Order of two Bloch levels at Z in a tetragonal lattice with space group P4/mbm

A particle in the infinite continuum has H = −∇² + V, with

V = 0.5 C₁ + 0.2 C₂
C₁ = cos z
C₂ = sin 2x sin y cos z − sin x sin 2y cos z

The coordinates are the phases bᵢ·r of the cell's reciprocal basis, so ∇² = ∂x² + ∂y² + 0.75∂z², with energies in units of ħ²b₁²/2m. Reciprocal vectors G = (h, j, l) have integer entries, and |G|² = h² + j² + 0.75l².

At Bloch vector k = (0, 0, 1/2), sector A is even under (x, y, z) → (−x + π, y + π, z), (−y + π, −x + π, z) and (x, y, −z). Sector B is even under (−x + π, y + π, z) and (−y + π, −x + π, z), and odd under (x, y, −z). Bound their lowest levels, E_A and E_B, and Δ = E_B − E_A.

Bounds are rounded outwards (lower ones down, upper ones up). Percentages and bounds on Δ come from the printed numbers.

Term by term V ≥ −(0.5×1 + 0.2×2) = −0.9, and subdividing the cell proves V ≥ v = −0.808.

Sector A has symmetrized waves of kinetic energy 0.1875, 1.6875, 2.1875, …, of which six are needed.

function | kinetic energy t | mean square
f₁ = cos(z/2) | 0.1875 | 1/2
f₂ = cos(3z/2) | 1.6875 | 1/2
f₃ = cos(5z/2) | 4.6875 | 1/2
f₄ = sin 2x sin y cos(z/2) − sin x sin 2y cos(z/2) | 5.1875 | 1/4
f₅ = sin 2x sin y cos(3z/2) − sin x sin 2y cos(3z/2) | 6.6875 | 1/4
f₆ = sin 2x sin y cos(5z/2) − sin x sin 2y cos(5z/2) | 9.6875 | 1/4

C₁f₁ = (1/2) f₁ + (1/2) f₂
C₂f₁ = (1/2) f₄ + (1/2) f₅
Vf₁ = 0.25 f₁ + 0.25 f₂ + 0.1 f₄ + 0.1 f₅
C₁f₂ = (1/2) f₁ + (1/2) f₃
C₂f₂ = (1/2) f₄ + (1/2) f₆
Vf₂ = 0.25 f₁ + 0.25 f₃ + 0.1 f₄ + 0.1 f₆

So f₁ has energy θ = 0.1875 + 0.25 = 0.4375, and squared couplings (after normalization) w₂ = 0.25² = 0.0625, w₄ = 0.1²/2 = 0.005 and w₅ = 0.1²/2 = 0.005. Orthogonal to f₁ and f₂, H ≥ t + v ≥ 2.1875 − 0.808 = 1.3795. So E = 0.386 is a lower bound if the Schur complement of H − E on f₁ and f₂ is nonnegative. Each other function lowers that by at most the product of its couplings over t + v − E, which leaves 1/2 × [[a, b], [b, c]], with
a = 0.0515 − 0.005/3.9935 − 0.005/5.4935 ≥ 0.0493
c = 1.3015 − 0.0625/3.4935 − 0.005/3.9935 − 0.005/8.4935 ≥ 1.2817
|b| = |0.25 − 0.005/3.9935| ≤ 0.2488
As a > 0 and ac ≥ b², E_A ≥ 0.386. From above, f₁ + u f₂ has energy (0.4375 + 0.5 u + 1.6875 u²)/(1 + u²), and u = −0.19 gives E_A ≤ 0.390.

Sector B starts at t = 0.1875, 1.6875, 2.1875, …, of which six are needed.

function | t | mean square
g₁ = sin(z/2) | 0.1875 | 1/2
g₂ = sin(3z/2) | 1.6875 | 1/2
g₃ = sin(5z/2) | 4.6875 | 1/2
g₄ = sin 2x sin y sin(z/2) − sin x sin 2y sin(z/2) | 5.1875 | 1/4
g₅ = sin 2x sin y sin(3z/2) − sin x sin 2y sin(3z/2) | 6.6875 | 1/4
g₆ = sin 2x sin y sin(5z/2) − sin x sin 2y sin(5z/2) | 9.6875 | 1/4

C₁g₁ = −(1/2) g₁ + (1/2) g₂
C₂g₁ = −(1/2) g₄ + (1/2) g₅
Vg₁ = −0.25 g₁ + 0.25 g₂ − 0.1 g₄ + 0.1 g₅
C₁g₂ = (1/2) g₁ + (1/2) g₃
C₂g₂ = (1/2) g₄ + (1/2) g₆
Vg₂ = 0.25 g₁ + 0.25 g₃ + 0.1 g₄ + 0.1 g₆

Here θ = 0.1875 − 0.25 = −0.0625, and w₂ = 0.25² = 0.0625, w₄ = 0.1²/2 = 0.005 and w₅ = 0.1²/2 = 0.005. Keeping g₁ and g₂, with E = −0.1001 below 2.1875 − 0.808:
a = 0.0376 − 0.005/4.4796 − 0.005/5.9796 ≥ 0.03564
c = 1.7876 − 0.0625/3.9796 − 0.005/4.4796 − 0.005/8.9796 ≥ 1.77022
|b| = |0.25 + 0.005/4.4796| ≤ 0.25112
As a > 0 and ac ≥ b², E_B ≥ −0.1001. From above, g₁ + u g₂ has energy (−0.0625 + 0.5 u + 1.6875 u²)/(1 + u²), and u = −0.14 gives E_B ≤ −0.0975.

So far −0.4901 ≤ Δ ≤ −0.4835, which already puts B lower. Now let P project on a sector's n functions of least kinetic energy, listed above or not. Ritz's upper bound ignores the rest. Schur's lower bound keeps the couplings to them, but lowers V to −0.808 among them. Aronszajn's lowers W = V + 0.808 ≥ 0 to WP(PWP)⁻¹PW, and also bounds the second level, which Temple's inequality needs.

sector | n | Ritz (upper) | Schur | Aronszajn | Temple | (upper − best lower)/splitting | time
A | 1 | 0.44 | 0.32 | 0.33 | 0.31 | 23% | 5 ms
A | 3 | 0.3894 | 0.3870 | 0.3870 | 0.3814 | 0.49% | 5 ms
A | 7 | 0.38821 | 0.38735 | 0.38736 | 0.38463 | 0.17% | 5 ms
A | 16 | 0.38745696 | 0.38745667 | 0.38745667 | 0.38745389 | 6.0×10⁻⁵% | 6 ms
B | 1 | −0.062 | −0.127 | −0.121 | −0.128 | 12% | 5 ms
B | 3 | −0.0975 | −0.1001 | −0.1001 | −0.1046 | 0.53% | 5 ms
B | 7 | −0.09903 | −0.09998 | −0.09996 | −0.10218 | 0.19% | 5 ms
B | 16 | −0.09987159 | −0.09987196 | −0.09987196 | −0.09987473 | 7.6×10⁻⁵% | 6 ms

Hence −0.48732892 ≤ Δ ≤ −0.48732826, and B is lower. Among all the levels at this k (uncertified), E_A is band 2 and E_B is band 1.

First-order perturbation theory gives Δ = −0.5. Second order gives 0.4375 − 0.0625/1.5 − 0.005/5 − 0.005/6.5 ≈ 0.3941 for A, which is provably too high, by about 1.4% of |Δ|. For B it gives −0.0625 − 0.0625/1.5 − 0.005/5 − 0.005/6.5 ≈ −0.1059, which is provably too low, by about 1.2% of |Δ|.

Against E_A ≈ 0.3874567 (from a more precise calculation), at n = 7 the Ritz value, 0.3882096, is 0.0007529 too high and the Schur bound, 0.3873569, is 0.0000998 too low. The omitted part of the state has mean kinetic energy 6.8 and mean potential −0.08 (uncertified), where the bound assumes −0.808. Giving every omitted function the least of their kinetic energies, 5.6875, makes the Schur bound 0.3871515, which multiplies its error by 3.1. Using the floor −0.9 instead makes the Schur bound 0.3873425, which multiplies its error by 1.1.